Error bounds on the dipole moment μ_z of trans-HBOH

HBOH is a chain H–B–O–H′ with dihedral angle τ (0° is cis), with z pointing from B to O and H in the yz plane on the +y side. It has B–H = 1.21 Å, B–O = 1.33 Å, O–H′ = 0.97 Å, ∠HBO = 121°, ∠H′OB = 115° and τ = 180°. Ĥ is the Coulomb Hamiltonian of 7 electrons (8 more are frozen) in 8 orbitals: 5a′² 6a′² 1a″² 7a′¹ of Hartree–Fock (ROHF) in cc-pVDZ, and the 4 virtual combinations closest to the STO-3G space. Its rounded integrals define a finite-basis problem, not the continuum one. Energies are in mEh, with totals counted from E(ROHF) = −100.693 Eh. The spin-averaged Fock levels are 5a′ −614 (88% on O), 6a′ −555 (48% on H), 1a″ −552 (87% on O), 7a′ −92 (91% on B), 2a″ 265 (88% on B), 8a′ 496 (54% on H′), 9a′ 694 (50% on B) and 10a′ 769 (63% on B). Percentages are uncertified weights of orbitals on atoms and, below, of vectors in excitations i → a of the ROHF determinant (only the largest are listed).

ψ is the lowest of 1204 ²A′ states (in Cs), and A is the dipole moment μ_z, Σqz over all charges q, about the centre of nuclear charge (in D). Operators are projected on these states. Enclose ⟨A⟩ in ψ from the means E, a and standard deviations σ, Δ of Ĥ, A in trial states φ: configuration interaction with at most a given number of unpaired electrons, the seniority. A sharp floor under the second level may be used. Bounds are rounded outwards. Widths are taken from the printed bounds; other table entries, intermediate steps and diagnostics use unrounded values.

As an exception, ratios quoted in the text come from the printed numbers. Bounds on sin θ and the margin after ± are rounded up, and the worst-case cos θ down.

The one-electron matrix of A has the rounded eigenvalues −4.48, −2.96, −2.59, 1.02, 3.67, 3.74, 6.32, 6.81, and the frozen electrons add −5.72. Filling the unrounded ones from either end with 4 up spins and 3 down spins gives A₋ = −24.8 ≤ A ≤ A₊ = 31.7. Shell by shell, ROHF gives −5.721 (frozen electrons) − 2×2.624 (5a′) + 2×5.429 (6a′) − 2×2.028 (1a″) + 4.928 (7a′) ≈ 0.76. The determinant's Δ² = 2×1.80² (1a″ → 2a″) + 2×1.40² (6a′ → 8a′) + 2×1.05² (6a′ → 10a′) + 2×1.02² (5a′ → 10a′) + 2×0.953² (6a′ → 9a′) + 1.31² (5a′ → 7a′) + … ≈ 4.62², and its σ² = 216² is 24% 6a′² → 9a′², 12% 1a″² → 2a″² and 6.9% 6a′ 1a″ → 2a″ 10a′. The second ²A′ level (89% 6a′ → 7a′), rounded down, is β = 311. A verified Cholesky factorization of Ĥ − β plus a rank-one term proves that only ψ lies below it (this step needs the whole matrix, and is not timed below).

Write ψ = φ cos θ + χ sin θ, with χ ⊥ φ. Any admixture of levels above β adds to the spread of φ's energy, so (Temple, Eckart) tan θ ≤ σ/(β − E), which for seniority 1 is 136.0/(311 + 18.2): at worst, sin θ = 0.382 and cos θ = 0.9241. If B ⪰ 0 has mean b in φ, Cauchy–Schwarz gives ⟨B⟩ ≥ ⟨ψ|B|φ⟩²/b ≥ (b cos θ − Δ sin θ)²/b for a positive bracket (Weinhold). Here a = 0.80 and Δ = 4.537. For B = A + 24.8 the bracket is 25.60×0.9241 − 4.537×0.382 = 21.92, so ⟨A⟩ ≥ −24.8 + 21.92²/25.60 ≈ −6.1. For B = 31.7 − A the bracket is 30.90×0.9241 − 4.537×0.382 = 26.82, so ⟨A⟩ ≤ 31.7 − 26.82²/30.90 ≈ 8.5. Without Δ, the bound a ± (A₊ − A₋) sin θ = 0.80 ± 21.6 is 3.0 times as wide.

The same steps for each trial state, with the milliseconds taken to find it, give:
φ | dimension | ms | E | σ | a | Δ | sin θ ≤ | lower | upper
ROHF | 1 | <0.1 | 0.0 | 216 | 0.76 | 4.62 | 0.571 | −11.7 | 15.0
seniority 1 | 210 | 2 | −18.2 | 136 | 0.80 | 4.54 | 0.382 | −6.1 | 8.5
seniority 3 | 730 | 37 | −25.4 | 98.5 | 0.99 | 4.49 | 0.282 | −3.5 | 5.8
seniority 5 | 1120 | 160 | −31.6 | 7.70 | 1.05 | 4.42 | 0.0225 | 0.83 | 1.27

The ROHF value, 0.762, is first excluded by seniority 5, and that proves that correlation in this space raises ⟨A⟩ by 0.06 to 0.51 D. ⟨A⟩ is positive, as seniority 5 is the first to prove. The width at seniority 5 is 154% of 0.286, the distance from ROHF's 0.762 to the uncertified true 1.048.

Diagonalization (uncertified) gives E₀ = −31.64 and ⟨A⟩ = 1.048, and locates the slack. For some of the trial states, the table compares the bound on sin θ that an exact E₀ would allow with the true value, and then shows what the error χ is made of and how much it changes ⟨A⟩:
φ | E − E₀ | Eckart's √((E − E₀)/(β − E₀)) | true sin θ | χ | unsigned cosine of χ and (A − a)φ | linear term, sin 2θ ⟨χ, Aφ⟩ | ⟨A⟩ − a
seniority 1 | 13 | 0.20 | 0.11 | 68% doubles | 0.23 | 0.23 | 0.25
seniority 3 | 6.3 | 0.14 | 0.067 | 91% doubles | 0.076 | 0.045 | 0.059
seniority 5 | 0.024 | 0.0084 | 0.0032 | 75% triples | 0.011 | −0.00031 | −0.00026

At seniority 3, the bound on sin θ is 4.2 times the truth: it allows for an error only 343 above E₀, while the root-mean-square excitation is 1470. For seniority 3, (A − a)φ is 96% singles and χ mainly doubles, and taking the two as parallel overstates the linear term 13-fold.

With seniority 5's sin θ ≤ 0.0225, other observables are bounded too:
observable | range | ROHF | a | Δ | lower | upper
electric field gradient at O, Σq(3x² − r²)/r⁵ over all other charges q, about that nucleus (in a.u.) | [−5.5, 10] | −0.65 | −0.46 | 2.77 | −0.59 | −0.32
occupation of 2a″, the number of electrons in that orbital | [0, 2] | 0 | 0.020 | 0.177 | 0.013 | 0.030

Varying B–O, with new orbitals, seniority 5 gives:
B–O | β − E | σ | sin θ ≤ | range | a | Δ | lower | upper
1.20 Å | 339 | 7.79 | 0.0230 | [−23.5, 29.7] | 1.66 | 4.29 | 1.45 | 1.88
1.33 Å | 343 | 7.70 | 0.0225 | [−24.8, 31.7] | 1.05 | 4.42 | 0.83 | 1.27
1.60 Å | 282 | 10.4 | 0.0368 | [−25.9, 36.9] | −0.16 | 4.85 | −0.55 | 0.25
1.80 Å | 214 | 14.8 | 0.0690 | [−23.9, 43.8] | −0.9 | 5.16 | −1.8 | 0.1
2.10 Å | 128 | 9.29 | 0.0724 | [−23, 55.4] | −1.6 | 5.33 | −2.5 | −0.5

So ⟨A⟩ falls at each step up to 1.60 Å, and it has opposite signs at 1.33 Å and 2.10 Å.